Bounds on He₄H₂⁸⁺ (regular octahedron, R = 2.5 bohr) carried over from other molecules

Two electrons move in the continuum around fixed nuclei: He(1) and He(2) are the poles of a regular octahedron with every edge R, and He(3), H(1), He(4) and H(2) go round its equator, where R = 2.5. In atomic units Ĥ = h₁ + h₂ + 1/r₁₂, with h = −∇²/2 − 2/r_He(1) − 2/r_He(2) − 2/r_He(3) − 1/r_H(1) − 2/r_He(4) − 1/r_H(2). Energies omit the nuclear repulsion, 8·2/2.5 + 4·4/2.5 + 1/3.5355 + 2·4/3.5355 ≈ 15.346. The point group is D4h, with He(1) at (0, −1.77, 0) and H(1) at (0, 0, 1.77) and the others placed by symmetry. How well do certified results for other charges and sizes bound the energy E of its lowest singlet and triplet, with no new integral?

Bounds are rounded outwards (lower ones down, upper ones up), with L/κ and its weighted sum rounded down and the cost of missing charge up. Percentages come from the printed numbers.

Let another molecule have the certified lower bound L, and fit on some of these centres when enlarged κ times. Scaling gives κT − ΣZ/r + 1/r₁₂ ≥ L/κ with its charges Z, where T is the kinetic energy. Averaging over equivalent placings shares those charges out. From a library of solved molecules of comparable charge and size, a linear program picks some, with weights w that use no more repulsion than Ĥ has (Σw ≤ 1), and leave a share t = 1 − Σwκ ≥ 0 of T. If charges totalling z are missing once w is rounded down, they and tT are bounded like a hydrogenic atom, which costs z²/t for singlets and 5z²/(8t) for triplets. Then E is at least Σ wL/κ less that cost. Each row names a molecule, its charges and the centres that it is put on, and κ is the first two centres' distance here over that in the molecule (rounded up if irrational). The linear program is run with molecules of up to two, five and then six centres, and a run is left out if it closes under a tenth of the remaining gap to the direct upper bound below.

singlets of diatomics | L | κ | Z at He(1) | Z at H(1) | L/κ | w
N₂¹²⁺ (7, 7) on He(1), He(3) | −57.682 | 2.5/1.5 = 5/3 | 3.5 | 0 | −34.610 | 0.18
N₂¹²⁺ (7, 7) on He(1), H(1) | −57.682 | 2.5/1.5 = 5/3 | 1.75 | 3.5 | −34.610 | 2/7
weighted sum |  | 163/210 | 1.13 | 1 | −16.1184 | 163/350

With z = 4·0.87 and t = 47/210, E ≥ −16.1184 − 54.1103 = −70.2287.

singlets of up to six centres | L | κ | Z at He(1) | Z at H(1) | L/κ | w
LiH₅⁶⁺ (3, 1, 1, 1, 1, 1) on He(1), He(2), He(3), H(1), He(4), H(2) | −10.433 | 3.535534/4.242641 ≈ 5/6 | 1.5 | 1 | −12.520 | 0.988
N₂¹²⁺ (7, 7) on He(1), He(3) | −57.682 | 2.5/1.5 = 5/3 | 3.5 | 0 | −34.610 | 0.011
weighted sum |  | 101/120 | 1.5205 | 0.988 | −12.7505 | 0.999

With z = 4·0.4795 + 2·0.012 and t = 19/120, E ≥ −12.7505 − 23.8192 = −36.5697. From above, the library's best singlet trial function for this shape, that of H₆⁴⁺ (1, 1, 1, 1, 1, 1) on He(1), He(2), He(3), H(1), He(4), H(2), with κ = 5/6, has T ≤ 0.784, 1/r₁₂ ≤ 0.398 and Σ1/r ≥ 0.932 at He(1)/He(2)/He(3)/H(1)/He(4)/H(2), so E ≤ 0.784/(5/6)² + (0.398 − 10·0.932)/(5/6) ≤ −9.577.

triplets of diatomics | L | κ | Z at He(1) | Z at H(1) | L/κ | w
N₂¹²⁺ (7, 7) on He(1), He(3) | −57.681 | 2.5/1.5 = 5/3 | 3.5 | 0 | −34.609 | 0.14
N₂¹²⁺ (7, 7) on He(1), H(1) | −57.681 | 2.5/1.5 = 5/3 | 1.75 | 3.5 | −34.609 | 2/7
weighted sum |  | 149/210 | 0.99 | 1 | −14.7336 | 149/350

With z = 4·1.01 and t = 61/210, E ≥ −14.7336 − 35.1182 = −49.8518.

triplets of up to six centres | L | κ | Z at He(1) | Z at H(1) | L/κ | w
LiH₅⁶⁺ (3, 1, 1, 1, 1, 1) on He(1), He(2), He(3), H(1), He(4), H(2) | −8.849 | 3.535534/4.242641 ≈ 5/6 | 1.5 | 1 | −10.619 | 1
weighted sum |  | 5/6 | 1.5 | 1 | −10.6190 | 1

With z = 4·0.5 and t = 1/6, E ≥ −10.6190 − 15.0000 = −25.6190. From above, the library's best triplet trial function for this shape, that of HeH₅⁵⁺ (2, 1, 1, 1, 1, 1) on He(1), He(2), He(3), H(1), He(4), H(2), with κ = 5/6, has T ≤ 2.501, 1/r₁₂ ≤ 0.353 and Σ1/r ≥ 2.369 at He(1), 0.800 at He(2) and 0.814 at He(3)/H(1)/He(4)/H(2), so E ≤ 2.501/(5/6)² + (0.353 − 2·2.369 − 2·0.800 − 6·0.814)/(5/6) ≤ −9.441.

Solving this system directly shows the losses. In brackets is each bound's distance from the direct upper bound, relative to the ionization energy (the ion's ground energy, from a separate trial function, less this level's upper bound: −5.308 + 10.110 = 4.802 for ¹A₁g, −5.308 + 9.932 = 4.624 for ³Eu):

spin | direct enclosure | direct, without electron repulsion | carried lower bounds | carried upper bound
singlet | [−10.110316, −10.110062] | −10.618 (11%) | −70.2287 (1252%), −36.5697 (551%) | −9.577 (11%)
triplet | [−9.933289, −9.932529] | −10.316 (8.3%) | −49.8518 (863%), −25.6190 (339%) | −9.441 (11%)